Density-matrix bounds for nitryl fluoride (NO₂F) along its umbrella motion at N, (8e, 8o)

The model geometry is planar C2v, with these bond lengths in Å: N–F 1.43; each N–O 1.17. Angle: O1–N–O2 135°. The three bonds of N make equal angles θ with a plane through it, and are tilted rigidly, at fixed azimuths, to θ = 0°, 10°, 15°, 20°, 25°, 30° and 40°. At each point H is the Coulomb Hamiltonian of 8 electrons in the 8 natural orbitals of a ¹A′ CASSCF/def2-SVP solution, with 12 inner orbitals (8 a′, 4 a″) kept full. This finite model is defined by its integrals in double precision, and its lower bounds say nothing about the continuum.

Orbitals at 10° (Cs labels; main atomic weights):
1 (a′): mixed; O 2p 51%, N 2p 33%
2 (a″): σ(N–O); O 2p 59%, N 2p 39%
3 (a′): σ(N–F); F 2p 64%, N 2p 26%
4 (a″): nonbonding; O 2p 98%
5 (a′): π*(N–O); O 2p 56%, N 2p 38%
6 (a′): σ*(N–F); F 2p 31%, N 2p 31%, N 2s 19%
7 (a′): σ*(N–O); O 2p 34%, N 2s 25%, N 2p 22%
8 (a″): σ*(N–O); N 2p 41%, O 2p 33%, non-valence 11%

E(θ) is H's lowest singlet eigenvalue, in millihartree (mEh) from −303.129 hartree. The correlation energy will mean its depth below the restricted Hartree–Fock solution of H that is reached from Φ, the closed-shell determinant of these orbitals with most weight in that state. How do the lower bounds hold up along this path, and do MP2 or coupled cluster fall below them?

Energy bounds are rounded outwards (lower ones down, upper ones up), and MP2, CCSD and CCSD(T) energies towards E. The bounds' gaps, and the percentages that follow, come from the printed numbers.

⟨H⟩ is linear in the one- and two-electron density matrices (the moments), so its minimum under conditions that every state obeys is a lower bound, here certified in interval arithmetic. The minimizing moments are called the optimum. With annihilators a, occupations n = a†a and their total N, ⟨B†B⟩ ≥ 0 for any linear combination B of monomials aa (D), a†a† (Q) or a†a (G). For aaa (T1) or a†aa (T2), the three-electron terms cancel in ⟨B†B + BB†⟩ ≥ 0. The moments are spin-invariant, and obey the sum rules ⟨X(N − 8)⟩ = ⟨XS_z⟩ = 0 for X = 1 or a†a.

Full CI gives the trial state Ψ (¹A′), which is numerically exact, so the gaps below are the lower bounds' own slack.
θ | natural occupations | weight of Φ | correlation energy | E ≤
0° | 1.98 1.98 1.95 1.92 0.10 0.05 0.02 0.01 | 0.91 | 147 | −174.587
10° | 1.98 1.98 1.95 1.90 0.11 0.05 0.02 0.01 | 0.90 | 150 | −152.342
15° | 1.98 1.98 1.94 1.87 0.14 0.05 0.02 0.01 | 0.89 | 156 | −124.554
20° | 1.98 1.98 1.94 1.82 0.19 0.05 0.02 0.02 | 0.87 | 168 | −83.911
25° | 1.98 1.98 1.94 1.69 0.32 0.05 0.02 0.02 | 0.81 | 190 | −29.466
30° | 1.98 1.98 1.94 1.42 0.58 0.05 0.02 0.02 | 0.68 | 234 | 37.213
40° | 1.98 1.98 1.94 1.75 0.25 0.06 0.02 0.02 | 0.83 | 200 | 207.242

Lower bounds, with each gap as a share of the correlation energy:
θ | DQ | DQG | DQG+T1 | DQG+T1+T2
0° | −615 (300%) | −192.13 (12%) | −179.79 (3.5%) | −175.079 (0.33%)
10° | −602 (300%) | −169.04 (11%) | −157.55 (3.5%) | −152.848 (0.34%)
15° | −587 (296%) | −141.31 (11%) | −130.06 (3.5%) | −125.087 (0.34%)
20° | −568 (288%) | −101.15 (10%) | −90.01 (3.6%) | −84.497 (0.35%)
25° | −547 (272%) | −47.52 (9.5%) | −36.36 (3.6%) | −30.147 (0.36%)
30° | −512 (235%) | 19.19 (7.7%) | 30.27 (3.0%) | 36.462 (0.32%)
40° | −361 (284%) | 193.19 (7.0%) | 202.01 (2.6%) | 206.780 (0.23%)
mean seconds | 0.3 | 0.6 | 1.4 | 10

Next is the DQG optimum, uncertified. An eigenvalue is the least value of a condition's mean square over B with coefficients of norm 1 (– if above −10⁻⁵).
θ | DQG gap | largest difference from Ψ's occupations | T1 eigenvalue | T2 eigenvalue | gap closed by T1
0° | 17.543 | 0.013 | −0.0077 | −0.013 | 70%
10° | 16.698 | 0.011 | −0.0068 | −0.013 | 69%
15° | 16.756 | 0.011 | −0.0066 | −0.012 | 67%
20° | 17.239 | 0.012 | −0.0068 | −0.011 | 65%
25° | 18.054 | 0.012 | −0.0076 | −0.012 | 62%
30° | 18.023 | 0.0070 | −0.0081 | −0.014 | 61%
40° | 14.052 | 0.0058 | −0.0071 | −0.012 | 63%

At 10°, Ψ has the leading weights |22220000⟩ 0.905, |22202000⟩ 0.043, |22020200⟩ 0.020 (digits are occupations of that point's natural orbitals, in order). The DQG optimum violates T1, for example on orbitals 3 [σ(N–F)], 4 [nonbonding], 5 [π*(N–O)] and 6 [σ*(N–F)]. Take B₁ = a₅↑a₄↑a₃↑ and B₂ = a₆↑a₄↑a₃↑ (braces are anticommutators).
rounded mean of | Ψ | DQG
{B₁†, B₁} = n₃↑n₄↑n₅↑ + (1−n₃↑)(1−n₄↑)(1−n₅↑) = 1 − n₃↑ − n₄↑ − n₅↑ + n₃↑n₄↑ + n₃↑n₅↑ + n₄↑n₅↑ | 0.0032 | 0.0008
{B₂†, B₂} = n₃↑n₄↑n₆↑ + (1−n₃↑)(1−n₄↑)(1−n₆↑) | 0.0022 | 0.0002
{B₁†, B₂} = [n₃↑n₄↑ − (1−n₃↑)(1−n₄↑)]a†₅↑a₆↑ = −(1 − n₃↑ − n₄↑)a†₅↑a₆↑ | 0.0020 | 0.0027
In the last column the cross term's size exceeds the Cauchy–Schwarz limit √(0.0008×0.0002) = 0.0004. For B = B₁ − B₂, ⟨B†B + BB†⟩ = 0.0008 + 0.0002 − 2×0.0027 = −0.0044, against 0.0014 in Ψ. Alone, this 2×2 block gives E ≥ −168.88, closing 1.0% of the gap.

That optimum also violates T2, for example on orbitals 2 [σ(N–O)], 4 [nonbonding], 5 [π*(N–O)] and 7, 8 [σ*(N–O)]. Take B₁ = a†₅↑a₈↑a₇↑ and B₂ = a†₄↑a₈↑a₂↑.
rounded mean of | Ψ | DQG
{B₁†, B₁} = (1−n₅↑)n₇↑n₈↑ + n₅↑(1−n₇↑)(1−n₈↑) = n₅↑ − n₅↑n₇↑ − n₅↑n₈↑ + n₇↑n₈↑ | 0.0519 | 0.0566
{B₂†, B₂} = n₂↑(1−n₄↑)n₈↑ + (1−n₂↑)n₄↑(1−n₈↑) | 0.0048 | 0.0025
{B₁†, B₂} = [n₈↑ + (1−n₈↑)]a†₄↑a†₇↑a₅↑a₂↑ = a†₄↑a†₇↑a₅↑a₂↑ | 0.0110 | 0.0152
In the last column the cross term's size exceeds the Cauchy–Schwarz limit √(0.0566×0.0025) = 0.0119. For B = B₁ − 3B₂, ⟨B†B + BB†⟩ = 0.0566 + 9×0.0025 − 6×0.0152 = −0.0121, against 0.0291 in Ψ. Alone, this 2×2 block gives E ≥ −168.97, closing 0.4% of the gap.

At 25°, where the DQG gap is largest in mEh, Ψ has the leading weights |22220000⟩ 0.805, |22202000⟩ 0.142, |22020200⟩ 0.017. The DQG optimum violates T1, for example on orbitals 2 [σ(N–O)] and 7, 8 [σ*(N–O)]. For B = a₈↑a₇↑a₂↑, {B†, B} = n₂↑n₇↑n₈↑ + (1−n₂↑)(1−n₇↑)(1−n₈↑) = 1 − n₂↑ − n₇↑ − n₈↑ + n₂↑n₇↑ + n₂↑n₈↑ + n₇↑n₈↑ has the mean 0.0005 in Ψ, but −0.0013 in that optimum. Alone, this inequality gives E ≥ −47.39, closing 0.7% of the gap.

That optimum also violates T2, for example on orbitals 2 [σ(N–O)], 3 [σ(N–F)] and 7, 8 [σ*(N–O)]. Take B₁ = a†₃↓a₇↑a₂↑ and B₂ = a†₃↓a₈↑a₃↑.
rounded mean of | Ψ | DQG
{B₁†, B₁} = n₂↑(1−n₃↓)n₇↑ + (1−n₂↑)n₃↓(1−n₇↑) = n₃↓ − n₂↑n₃↓ + n₂↑n₇↑ − n₃↓n₇↑ | 0.0058 | 0.0043
{B₂†, B₂} = n₃↑(1−n₃↓)n₈↑ + (1−n₃↑)n₃↓(1−n₈↑) | 0.0021 | 0.0005
{B₁†, B₂} = [(1−n₃↓) + n₃↓]a†₂↑a†₇↑a₈↑a₃↑ = a†₂↑a†₇↑a₈↑a₃↑ | 0.0018 | 0.0027
In the last column the cross term's size exceeds the Cauchy–Schwarz limit √(0.0043×0.0005) = 0.0015. For B = B₁ − 2B₂, ⟨B†B + BB†⟩ = 0.0043 + 4×0.0005 − 4×0.0027 = −0.0045, against 0.0070 in Ψ. Alone, this 2×2 block gives E ≥ −47.45, closing 0.4% of the gap.

At 40°, Ψ has the leading weights |22220000⟩ 0.835, |22202000⟩ 0.115, |22020200⟩ 0.023. The DQG optimum violates T1, for example on orbitals 3 [σ(N–F)], 4 [nonbonding] and 6 [σ*(N–F)]. For B = a₆↑a₄↑a₃↑, {B†, B} = n₃↑n₄↑n₆↑ + (1−n₃↑)(1−n₄↑)(1−n₆↑) = 1 − n₃↑ − n₄↑ − n₆↑ + n₃↑n₄↑ + n₃↑n₆↑ + n₄↑n₆↑ has the rounded mean 0.000 in Ψ, but −0.002 in that optimum. Alone, this inequality gives E ≥ 193.29, closing 0.7% of the gap.

MP2, CCSD (iterated from the CISD amplitudes) and CCSD(T) are floating-point values for the same H, on the restricted Hartree–Fock solution that Φ relaxes to. A ? means that the printed bounds do not decide. Unmarked values lie above E.
θ | HOMO–LUMO gap (hartree) | MP2 | CCSD | CCSD(T)
0° | 0.67 | −141.2 | −172.0 | −173.92
10° | 0.62 | −117.2 | −149.7 | −151.68
15° | 0.58 | −86.4 | −121.6 | −123.86
20° | 0.52 | −39.8 | −80.3 | −83.18
25° | 0.45 | 27.2 | −24.3 | −28.85
30° | 0.37 | 120.0 | 44.4 | 36.81 ?
40° | 0.57 | 260.4 | 209.3 | 207.90
None of the values shown falls below a lower bound.

One point's lower bound and another's upper bound enclose E(40°) − E(0°), which the trial energies put at 381.829.
conditions | at least | at most | width over that
DQG | 193.19 − (−174.587) = 367.777 | 207.242 − (−192.13) = 399.372 | 8.3%
DQG+T1 | 202.01 − (−174.587) = 376.597 | 207.242 − (−179.79) = 387.032 | 2.7%
DQG+T1+T2 | 206.780 − (−174.587) = 381.367 | 207.242 − (−175.079) = 382.321 | 0.25%
DQG proves that 0° is the lowest of these points in this orbital space, whereas DQ cannot rule out 10°, 15°, 20°, 25°, 30° or 40°.